A ground-state bootstrap for the transverse-field Ising comb

Each cell n ∈ ℤ has two spins ½, with Pauli matrices (Xₙ, Yₙ, Zₙ) and (X′ₙ, Y′ₙ, Z′ₙ), and

H = Σₙ [−XₙXₙ₊₁ − 1.5 XₙX′ₙ − Zₙ − Z′ₙ].

Without a trial state, bound ⟨XₙXₙ₊₁⟩ and the energy per cell, e, in every translation-invariant ground state.

Bounds are rounded outwards (lower ones down, upper ones up). Widths and percentages come from the printed bounds.

A ground state is stationary and no local operator A can lower its energy, so ⟨[H, A]⟩ = 0 and ⟨A†[H, A]⟩ ≥ 0. For example,

[H, Xₙ] = 2i(−Yₙ),
[H, Zₙ] = 2i(1.5YₙX′ₙ + Xₙ₋₁Yₙ + YₙXₙ₊₁),
[H, X′ₙ] = 2i(−Y′ₙ),
[H, Z′ₙ] = 2i(1.5XₙY′ₙ).

A semidefinite program over locally translation-invariant density matrices on five spins (ordered 1, 1′, 2, …) gives only ⟨XₙXₙ₊₁⟩ ≥ −1. Each line adds one equation, or the real part of one inequality, rescaled and with its strings translated to the origin. It was picked for its gain and brevity, from up to 12 violated ones tried at that step. Its value at the previous optimum and the program's new bound follow.
- A = X₁ + 2iY₁ − Z₁X′₁: ⟨13Z₁ + 2Z′₁ + 17X₁X′₁ + 2Y₁Y′₁ − 8X′₁X₂ + 20X₁X₂ − 8X₁X′₂ + 2Z₁X′₁X₂ + 2X₁Z₂X′₂⟩ ≥ 20 (was −20.00), and now ⟨XₙXₙ₊₁⟩ ≥ −0.602.
- A = X₁X′₁ + Y₁Y′₁ − Z₁Z′₁: ⟨X′₁X₂ + 2X₁X₂ + X₁X′₂⟩ ≥ 0 (was −2.77), and now ⟨XₙXₙ₊₁⟩ ≥ −0.059.
- A = 2X′₁ + iY′₁ + iZ₁Y′₁: ⟨8Z₁ − 12Z′₁ − 3X₁X′₁ − 4Z₁Z′₁ − 4X₁X₂⟩ ≤ −8 (was 9.34), and now ⟨XₙXₙ₊₁⟩ ≥ −0.041.
- A = Y₁Z′₁X₂: ⟨Z₁Z′₁ − X₁Z′₁X₂ + Y₁Z′₁Y₂ + X₁Z₂Z′₂X₃⟩ = 0 (was 1.35), and now ⟨XₙXₙ₊₁⟩ ≥ −0.015.

Starting afresh from ⟨XₙXₙ₊₁⟩ ≤ 1:
- A = X₁Y₂: ⟨2Z₁ − 2X₁X₂ + 2Y₁Y₂ + 3X₁Z₂X′₂ + 2X₁Z₂X₃⟩ = 0 (was −2.00), and now ⟨XₙXₙ₊₁⟩ ≤ 0.941.
- A = 2X′₁ + iY′₁: ⟨10Z′₁ + 3X₁X′₁⟩ ≥ 8 (was 2.42), and now ⟨XₙXₙ₊₁⟩ ≤ 0.939.
- A = 3X₁ + iY₁: ⟨20Z₁ + 3X₁X′₁ + 4X₁X₂⟩ ≥ 12 (was 10.19), and now ⟨XₙXₙ₊₁⟩ ≤ 0.912.
- A = X₁Z₂Y′₂: ⟨Y₁Y′₁ + X₁Z₂X′₂ − Y₁Z₂Y′₂ + X₁Y₂Y′₂X₃⟩ = 0 (was 0.32), and now ⟨XₙXₙ₊₁⟩ ≤ 0.904.

Starting afresh from e ≤ 2.995:
- A = X′₁Y₂ + Y′₁X₂ + 2iY′₁Y₂: ⟨8Z₁ + 8Z′₁ + 15X₁X′₁ − 8Z′₁Z₂ + 10X₁X₂ − 6X₁X′₁Z₂ − 4X₁Z′₁X₂ − 6Z′₁X₂X′₂ − 4Z′₁X₂X₃⟩ ≥ 8 (was −38.56), and now e ≤ 0.609.
- A = X₁ + 2iY₁ − 2Z₁X′₁: ⟨4Z₁ + 2Z′₁ + 7X₁X′₁ + Y₁Y′₁ − 4X′₁X₂ + 8X₁X₂ − 4X₁X′₂ + Z₁X′₁X₂ + X₁Z₂X′₂⟩ ≥ 8 (was −9.54), and now e ≤ −0.057.
- A = 2X′₁ + 2iY′₁ − X₁Z′₁: ⟨2Z₁ + 22Z′₁ + 19X₁X′₁ + 4Y₁Y′₁⟩ ≥ 28 (was −13.97), and now e ≤ −1.493.

The state may be averaged over complex conjugation and over the Pauli strings that commute with H, which settles many equations. With the remaining ones that fit the window (for single strings A within it), and the inequalities of all A on k adjacent spins, the bounds are as follows. Widths are those of e, relative to the estimate |e| ≈ 2.97302 from the trial state below.

spins | k | equations | ⟨XₙXₙ₊₁⟩ | e | width / |e| | time
3 | 1 | 2 | −0.224 to 0.941 | −3.052 to −2.086 | 32% | 0.07 s
4 | 1 | 12 | −0.215 to 0.912 | −3.040 to −2.087 | 32% | 0.09 s
5 | 3 | 56 | 0.274 to 0.874 | −2.9919 to −2.685 | 10% | 1 s
6 | 3 | 240 | 0.274 to 0.873 | −2.9917 to −2.687 | 10% | 15 s

A matrix-product state of bond dimension 16 has ⟨XₙXₙ₊₁⟩ = 0.8693 and proves e ≤ −2.97302. On five spins:

conditions | ⟨XₙXₙ₊₁⟩
equations only | −0.914 to 0.914
equations, k = 1 | 0.024 to 0.899
equations, k = 2 | 0.272 to 0.874
equations, k = 3 | 0.274 to 0.874
e ≤ −2.97302 only | 0.713 to 0.930
equations, k = 3, e ≤ −2.97302 | 0.793 to 0.874

The interval from commutators, of width 0.600, is 2.8 times wider than the one from the trial energy, of width 0.217. On five spins positivity alone gives e ≥ −2.9941, and commutators raise that to −2.9919, closing about 10% of its gap to −2.97302. Without a trial state, the best bounds are 0.274 ≤ ⟨XₙXₙ₊₁⟩ ≤ 0.873 and −2.9917 ≤ e ≤ −2.687. They come from the first table's row for six spins. The programs' certificates are not printed.